Exact dimer ground states of a spin-(½, ½, 3/2) chain with one dimer and a lone spin per cell

Each cell n ∈ ℤ has spins aₙ, bₙ and cₙ of lengths ½, ½ and 3/2 (ħ = 1), in that order. With Tₙ = aₙ + bₙ,

H = D + λV, D = Σₙ 0.5 Tₙ², V = Σₙ [bₙ·Tₙ₊₁ − cₙ·Tₙ₊₁ + cₙ·Tₙ].

Singlets on these dimers have energy 0. Bracket the range −λ₋ ≤ λ ≤ λ₊ in which no state is lower.

Bounds are rounded outwards (lower ones down, upper ones up), but values after ≈ are rounded to the nearest. Percentages come from the printed bounds.

If C is a spin, or a sum of spins, outside a dimer of total spin T, and has length at most ℓ, then −r T²/2 ≤ C·T ≤ ℓ T²/2, with r = 1 for ℓ = ½ and ℓ + 1 otherwise, the triplet being the worst case. H ≥ 0 as long as each dimer's term in D pays for its terms in λV.

For λ > 0, the terms of V, grouped by dimer, obey (bₙ₋₁ + cₙ)·Tₙ − cₙ₋₁·Tₙ ≥ −(3 + 3/2) Tₙ²/2, so λ₊ ≥ 2/9. H is also the sum of the translates of

0.5 T₂² + λ[b₁·T₂ − c₁·T₂ + c₂·T₂],

which on b₁…c₂ first turns negative at |λ| = 0.227998 for total spin ½, 0.2485 for 3/2, 0.3005 for 5/2 and 0.5302 for 7/2 (and no sooner for any other), so λ₊ ≥ 0.227.

Any state with ⟨λV⟩ < 0 wins once |λ| > ⟨D⟩/|⟨V⟩|. Trial states that gained little or nothing are left out. As a product state that repeats every two cells, couple c₁ + a₂ (spin 2) with b₁ to total spin 3/2, pointing down, so that ⟨b₁·c₁⟩ = −9/8, ⟨b₁·a₂⟩ = −3/8, ⟨cᶻ₁⟩ = −27/20, ⟨aᶻ₂⟩ = −9/20 and ⟨bᶻ₁⟩ = 3/10; likewise c₂ + a₃ with b₂, pointing up. Per cell this has ⟨D⟩ = 177/200 and ⟨V⟩ = −1341/400, so λ₊ ≤ 118/447 ≈ 0.2640. The best state of a finite run, with singlets and unpolarized lone spins elsewhere, gives λ₊ ≤ 0.2599 on a₁…c₂ (total spin 1), 0.2544 on c₁…c₃ (3/2) and 0.2520 on a₁…c₃ (3/2). Matrix-product states of bond dimension χ give λ₊ ≤ 0.9868/3.9713 ≤ 0.2485 (χ = 4), 0.9613/3.9136 ≤ 0.2457 (χ = 8) and 0.9398/3.8403 ≤ 0.2448 (χ = 16). Sharing each term among its copies in a cluster, equally or optimally, gives these lower bounds on λ₊:

best cluster tried of each length | equal shares | optimized | short of 0.2448 by | time
b₁…c₂ | 0.2279 | 0.2279 | 6.9% | 0.02 s
b₁…a₃ | 0.2279 | 0.2279 | 6.9% | 0.03 s
c₁…c₃ | 0.232 | 0.234 | 4.4% | 0.07 s
b₁…c₃ | 0.2279 | 0.2373 | 3.1% | 0.2 s
c₁…b₄ | 0.192 | 0.2383 | 2.7% | 0.8 s
b₁…b₄ | 0.181 | 0.2395 | 2.2% | 6 s

So 0.2395 ≤ λ₊ ≤ 0.2448. The lower bound comes from the row b₁…b₄, and the upper from the state with χ = 16, by separate certificates that are not printed.

For λ < 0, the terms of −V, grouped by dimer, obey cₙ₋₁·Tₙ − (bₙ₋₁ + cₙ)·Tₙ ≥ −(5/2 + 2) Tₙ²/2, so λ₋ ≥ 2/9. H is also the sum of the translates of

0.42 T₂² + 0.08 T₃² + λ[b₂·T₃ − 0.8 c₁·T₂ − 0.2 c₂·T₃ + c₂·T₂],

which on c₁…b₃ first turns negative at |λ| = 0.2565 for total spin 0, 0.2563 for 1, 0.2613 for 2 and 0.3411 for 3 (and no sooner for any other), so λ₋ ≥ 0.256.

As a product state that repeats every two cells, couple a₁ with b₁ to a singlet, so that ⟨a₁·b₁⟩ = −3/4; couple c₁ with a₂ to total spin 1, pointing up, so that ⟨c₁·a₂⟩ = −5/4, ⟨cᶻ₁⟩ = 5/4 and ⟨aᶻ₂⟩ = −1/4; point b₂, c₂ down. Per cell this has ⟨D⟩ = 7/16 and ⟨V⟩ = 3/2, so λ₋ ≤ 7/24 ≈ 0.2917. Finite runs give λ₋ ≤ 0.2673 on c₁…c₂ (total spin 1), 0.2619 on a₁…c₂ (1), 0.2598 on c₁…c₃ (3/2) and 0.2595 on a₁…c₃ (3/2). The shares printed above for c₁…b₃ are rounded, so its optimized bound below is higher. Clusters give these lower bounds on λ₋:

best cluster tried of each length | equal shares | optimized | short of 0.2595 by | time
a₁…b₂ | 0.192 | 0.242 | 6.7% | 0.03 s
c₁…b₃ | 0.192 | 0.2566 | 1.1% | 0.03 s
c₁…c₃ | 0.245 | 0.2571 | 0.92% | 0.07 s
c₁…a₄ | 0.245 | 0.2571 | 0.92% | 0.1 s
c₁…b₄ | 0.215 | 0.2581 | 0.54% | 0.8 s
b₁…b₄ | 0.205 | 0.2581 | 0.54% | 4 s

So 0.2581 ≤ λ₋ ≤ 0.2595. The lower bound comes from the row c₁…b₄, and the upper from the finite run a₁…c₃, by separate certificates that are not printed.